Cutting tetraphenylethylene into fragments: lower bounds in the Hubbard model

The molecule is C₂₆H₂₀, with the SMILES c1ccc(C(=C(c2ccccc2)c2ccccc2)c2ccccc2)cc1. Its 26 carbons, numbered in that order, have one π orbital each, and the 29 bonds are 1–2–…–12, 13–14–15–16–17–18, 19–20–21–22–23–24, 25–26, 1–26, 4–25, 5–19, 6–13, 7–12, 13–18 and 19–24. The Hamiltonian is H = −t Σ hᵢⱼ + U Σ nᵢ↑nᵢ↓, where hᵢⱼ = Σσ (c†ᵢσ cⱼσ + h.c.) hops along a bond. Here t = 1 and U = 4, so energies are in units of t.

We bound E₀, the lowest energy of this finite lattice model with 26 π electrons, using interacting pieces of at most six atoms.

Bounds are rounded outwards (lower ones down, upper ones up), unless marked “about”. Gaps and percentages come from the printed numbers.

From above, the best determinant found, which breaks spin symmetry with |n↑ − n↓| up to 0.77, gives −13.455 and a matrix-product state of bond dimension 300 gives E₀ ≤ −16.620, with a hopping energy of −28.5. For a lower bound, put xᵢ = nᵢ − 1 and qᵢ = xᵢ²/2. Since Σxᵢ = 0, the on-site terms equal 4Σqᵢ. If H is cut into pieces, E₀ is at least the sum of their lowest eigenvalues, each taken over all electron numbers N and spins S (Anderson's bound).

Start with the stars (an atom and its neighbours). Each term is shared equally among those of the 26 pieces that contain it. Like pieces share a row.

piece | how many | N, S | energy ≥
−(1/2)(h₁₂ + h₂₃) + (4/3)(q₁ + q₂ + q₃) | 12 | 3, 1/2 | −0.7932
−(1/2)(h₂₃ + h₃₄) + (4/3)(q₂ + q₃) + q₄ | 8 | 3, 1/2 | −0.8247
−(1/2)(h₃₄ + h₄₅ + h₄,₂₅) + (4/3)(q₃ + q₂₅) + q₄ + q₅ | 4 | 4, 1 | −1.1152
−(1/2)(h₄₅ + h₅₆ + h₅,₁₉) + q₄ + q₅ + q₆ + q₁₉ | 2 | 4, 1 | −1.1701

So E₀ ≥ −12×0.7932 − 8×0.8247 − 4×1.1152 − 2×1.1701 = −22.9170. The pieces' ground states disagree: ⟨h₃₄⟩ is 1.02 in {3, 4, 5, 25} but 1.32 in {2, 3, 4} (the symmetry-averaged trial state has 0.99), and ⟨q₅⟩ is 0.089 in {5, 6, 7, 13} but 0.187 in {4, 5, 6, 19} (the trial state has 0.122). Moving a little of a term to the piece where it contributes the higher energy raises the sum.

The next table tunes the shares, then adds a free-electron piece that spans the whole graph (its minimum is −Σ|one-electron levels|), and then lets overlapping pieces trade terms Sᵢ·Sⱼ, xᵢxⱼ and longer hops that cancel in the sum. A linking piece is a bond that those rings miss, with its neighbours if that makes at most six.

pieces | how many | atoms in each | equal | tuned | free piece | trades | gap/hopping energy | seconds
bonds | 29 | 2 | −37.66 | −37.57 | −29.48 | −29.48 | 45% | 1.0
stars | 26 | 3–4 | −22.92 | −20.26 | −20.26 | −19.97 | 12% | 2.1
connected triples | 38 | 3 | −24.56 | −22.37 | −21.91 | −21.90 | 19% | 2.5
hexagons with linking pieces | 9 | 6 | −19.90 | −18.09 | −18.09 | −17.84 | 4.3% | 21
connected sets of four | 58 | 4 | −24.41 | −19.41 | −19.41 | −18.80 | 7.6% | 7.9
bonds with all their neighbours | 29 | 4–6 | −22.47 | −19.10 | −19.10 | −18.44 | 6.4% | 20

For the hexagons with linking pieces, the three steps remove 55%, 0% and 8% of the equal shares' gap. Without the free piece, the tuned bonds do worse than simply dropping U, which gives about −35.72.

Here is a whole certificate on the hexagons with linking pieces, with the shares from the column “tuned” rounded. One piece is left with no terms. Copies are images under the symmetries of H. A piece's slack is its mean in the symmetry-averaged trial state less its bound.

piece | copies | N, S | energy ≥ | slack
−(h₁₂ + h₁,₂₆ + h₂₃ + h₂₅,₂₆) − 0.4(h₃₄ + h₄,₂₅) + 4(q₁ + q₂ + q₂₆) + 3.5(q₃ + q₂₅) − 0.2q₄ | 4 | 6, 0 | −3.027 | 0.095
−0.6(h₃₄ + h₄,₂₅) − 0.8h₄₅ − 0.25h₅₆ − 0.2h₅,₁₉ + 0.5(q₃ + q₂₅) + 4.2q₄ + 1.95q₅ + 0.05q₆ | 4 | 6, 0 | −1.497 | 0.274

So E₀ ≥ −4×3.027 − 4×1.497 = −18.096. The slacks of all copies add up to 1.476, which is this certificate's gap, and 74% of that lies in the piece on {3, 4, 5, 6, 19, 25} and its images. The best entry in the table of all the cuts gives −17.84 ≤ E₀ ≤ −16.620.